Charge transfer with five strictly correlated electrons on 9 sites of a square lattice

A finite lattice model has five electrons, at most one per site. The sites are A (0,0), B (0,1), C (3,0), D (4,0), E (5,0), F (3,1), G (4,1), H (5,1), J (4,2):

  A     C D E
  B     F G H
          J

The Coulomb pair energy 120/r is rounded to w = 120, 85, 60, 54, 40, 38, 30, 29, 27, 24, 24 at squared distances r² = 1, 2, 4, 5, 9, 10, 16, 17, 20, 25, 26. For 0 ≤ x ≤ 1 the mean occupations are ρ = A x, B x, C 1 − x, D 0.8, E 0.4, F 1 − x, G 0.9, H 0.4, J 0.5. A plan is a mixture of configurations (lists of occupied sites) with these means, and V(x) is the least mean repulsion of any plan.

The pair energies are
    B  C   D   E   F   G   H   J
A 120 40  30  24  38  29  24  27
B     38  29  24  40  30  24  29
C        120  60 120  85  54  54
D            120  85 120  85  60
E                 54  85 120  54
F                    120  60  85
G                        120 120
H                             85

Lower bounds. For a potential u on the sites, let c be the least of repulsion minus summed u over the 126 configurations. Averaging over a plan gives V(x) ≥ c + Σ u_i ρ_i(x), a line of slope u_A + u_B − u_C − u_F. Each u below is optimal at the stated x, and a configuration that attains c is in brackets.
1. At x = 0, u = (0, 0, 264, 325, 193, 284, 354, 193, 193) has c = 685 − 1136 = −451 (ACDGJ) and Σuρ = 1377.5 − 548x, so V ≥ 926.5 − 548x.
2. At x = 1, u = (0, 2, 37, 113, 61, 66, 142, 61, 44) has c = 535 − 242 = 293 (ABCEG) and Σuρ = 392 − 101x, so V ≥ 685 − 101x.
3. Lines 1 and 2 cross at x ≈ 0.54, where u = (0, 2, 94, 172, 66, 102, 184, 72, 52) has c = 641 − 460 = 181 (ABDFG) and Σuρ = 580.4 − 194x, so V ≥ 761.4 − 194x.
4. Lines 1 and 3 cross at x ≈ 0.47, where u = (0, 2, 229, 280, 174, 237, 292, 180, 160) has c = 705 − 983 = −278 (ADEFG) and Σuρ = 1174.4 − 464x, so V ≥ 896.4 − 464x.
5. Lines 2 and 3 cross at x ≈ 0.82, where u = (0, 1, 51, 142, 76, 95, 187, 76, 59) has c = 611 − 406 = 205 (ABDEG) and Σuρ = 518.2 − 145x, so V ≥ 723.2 − 145x.
6. Lines 1 and 4 cross at x ≈ 0.36, where u = (0, 2, 250, 301, 195, 260, 336, 201, 183) has c = 705 − 1092 = −387 (ADEFG) and Σuρ = 1303.1 − 508x, so V ≥ 916.1 − 508x.
7. Lines 3 and 5 cross at x ≈ 0.78, where u = (0, 2, 91, 183, 77, 98, 190, 79, 62) has c = 611 − 454 = 157 (ABDGH) and Σuρ = 599.8 − 187x, so V ≥ 756.8 − 187x.
8. Lines 2 and 5 cross at x ≈ 0.87, where u = (0, 1, 37, 128, 76, 81, 173, 76, 59) has c = 611 − 378 = 233 (ABDEG) and Σuρ = 466.4 − 117x, so V ≥ 699.4 − 117x.
9. Lines 1 and 6 cross at x = 0.26, where u = (0, 2, 258, 309, 195, 268, 344, 201, 183) has c = 705 − 1116 = −411 (ADEFG) and Σuρ = 1332.7 − 524x, so V ≥ 921.7 − 524x.
10. Lines 4 and 6 cross at x ≈ 0.45, where u = (0, 2, 250, 301, 195, 258, 334, 201, 181) has c = 705 − 1088 = −383 (ADEFG) and Σuρ = 1298.3 − 506x, so V ≥ 915.3 − 506x.
11. Lines 3 and 7 cross at x ≈ 0.66, where u = (0, 2, 91, 183, 77, 102, 198, 83, 66) has c = 611 − 466 = 145 (ABDGH) and Σuρ = 614.6 − 191x, so V ≥ 759.6 − 191x.

Upper bounds. At both ends, and wherever the highest line changes, a plan attains it:
x = 0: 0.3 CDFGH + 0.2 CDEFG + 0.2 CDFGJ + 0.2 CEFGJ + 0.1 CDFHJ costs 0.3·969 + 0.2·969 + 0.2·969 + 0.2·837 + 0.1·808 = 926.5.
Lines 1 and 9, x = 4.8/24 = 0.2: 0.3 CDFGH + 0.2 ADEFG + 0.2 BCDGJ + 0.2 CEFGJ + 0.1 CDFHJ costs 0.3·969 + 0.2·705 + 0.2·685 + 0.2·837 + 0.1·808 = 816.9.
Lines 9 and 6, x = 5.6/16 = 0.35: 0.3 ADFGH + 0.2 BCDGJ + 0.15 BCEFG + 0.15 CDEGJ + 0.1 CDFHJ + 0.05 ADEFG + 0.05 CEFGJ costs 0.3·711 + 0.2·685 + 0.15·656 + 0.15·878 + 0.1·808 + 0.05·705 + 0.05·837 = 738.3.
Lines 6 and 10, x = 0.8/2 = 0.4: 0.3 ADFGH + 0.2 BCDGJ + 0.1 ADEFG + 0.1 BCEFG + 0.1 BCEGJ + 0.1 CDEGJ + 0.1 CDFHJ costs 0.3·711 + 0.2·685 + 0.1·705 + 0.1·656 + 0.1·579 + 0.1·878 + 0.1·808 = 712.9.
Lines 10 and 4, x = 18.9/42 = 0.45: 0.25 ADFGH + 0.2 ADEFG + 0.2 BCDGJ + 0.2 BCEGJ + 0.1 CDFHJ + 0.05 BCDGH costs 0.25·711 + 0.2·705 + 0.2·685 + 0.2·579 + 0.1·808 + 0.05·705 = 687.6.
Lines 4 and 3, x = 135/270 = 0.5: 0.2 ADEFG + 0.2 ADFGH + 0.2 BCDGJ + 0.2 BCEGJ + 0.1 ADFHJ + 0.1 BCDGH costs 0.2·705 + 0.2·711 + 0.2·685 + 0.2·579 + 0.1·579 + 0.1·705 = 664.4.
Lines 3 and 11, x = 1.8/3 = 0.6: 0.2 ABDGH + 0.2 ADEFG + 0.2 BCDGJ + 0.2 BCEGJ + 0.1 ADFGH + 0.1 ADFHJ costs 0.2·611 + 0.2·705 + 0.2·685 + 0.2·579 + 0.1·711 + 0.1·579 = 645.
Lines 11 and 7, x = 2.8/4 = 0.7: 0.3 ABDGH + 0.2 ADEFG + 0.2 BCEGJ + 0.1 ABDGJ + 0.1 ADFHJ + 0.1 BCDGJ costs 0.3·611 + 0.2·705 + 0.2·579 + 0.1·594 + 0.1·579 + 0.1·685 = 625.9.
Lines 7 and 5, x = 33.6/42 = 0.8: 0.4 ABDGH + 0.2 ABDGJ + 0.2 BCEGJ + 0.1 ADEFG + 0.1 ADEFJ costs 0.4·611 + 0.2·594 + 0.2·579 + 0.1·705 + 0.1·577 = 607.2.
Lines 5 and 8, x = 23.8/28 = 0.85: 0.4 ABDGH + 0.2 ABDGJ + 0.15 BCEGJ + 0.1 ADEFJ + 0.05 ABDEG + 0.05 ABEFG + 0.05 ADEGJ costs 0.4·611 + 0.2·594 + 0.15·579 + 0.1·577 + 0.05·611 + 0.05·564 + 0.05·669 = 599.95.
Lines 8 and 2, x = 14.4/16 = 0.9: 0.4 ABDGH + 0.2 ABDGJ + 0.1 ABDEG + 0.1 ABEGJ + 0.1 ADEFJ + 0.1 BCEGJ costs 0.4·611 + 0.2·594 + 0.1·611 + 0.1·542 + 0.1·577 + 0.1·579 = 594.1.
x = 1: 0.3 ABDGH + 0.2 ABDEG + 0.2 ABDGJ + 0.2 ABEGJ + 0.1 ABDHJ costs 0.3·611 + 0.2·611 + 0.2·594 + 0.2·542 + 0.1·513 = 584.
Mixing neighbouring plans attains it in between, so V is exact throughout. Its greatest sag below its end-to-end chord is 90.85, and relative to that the largest gap was 29% with 2 lines, 10% with 3, 4.3% with 4 or 5, 1.6% with 6 to 8 and 0.19% with 9 or 10.

At a kink two potentials are optimal, so their difference stops a combination of counts n from fluctuating:
x | slope | in every optimal plan
0.2 | −548 → −524 | 12n(H) + 9n(BE) + 8n(A) + 5n(C) + 3n(GJ) = 20, and also n(BEH) = 1
0.35 | −524 → −508 | n(CDFG) = 3
0.4 | −508 → −506 | n(FGJ) = 2
0.45 | −506 → −464 | n(AB) − n(G) = 0
0.5 | −464 → −194 | 4n(AB) − n(CF) = 3
0.6 | −194 → −191 | 14n(GJ) + 11n(DEH) − 3n(C) = 36, and also n(CDEH) = 2
0.7 | −191 → −187 | 2n(G) + n(FHJ) = 3
0.8 | −187 → −145 | 3n(A) + 2n(BE) − 37n(C) − 38n(D) = −33, and also n(CD) = 1
0.85 | −145 → −117 | n(CDFG) = 2
0.9 | −117 → −101 | 16n(B) + 15n(AC) − 16n(G) = 15
For any bias b between −464 and −194, V(x) − bx is least at x = 0.5.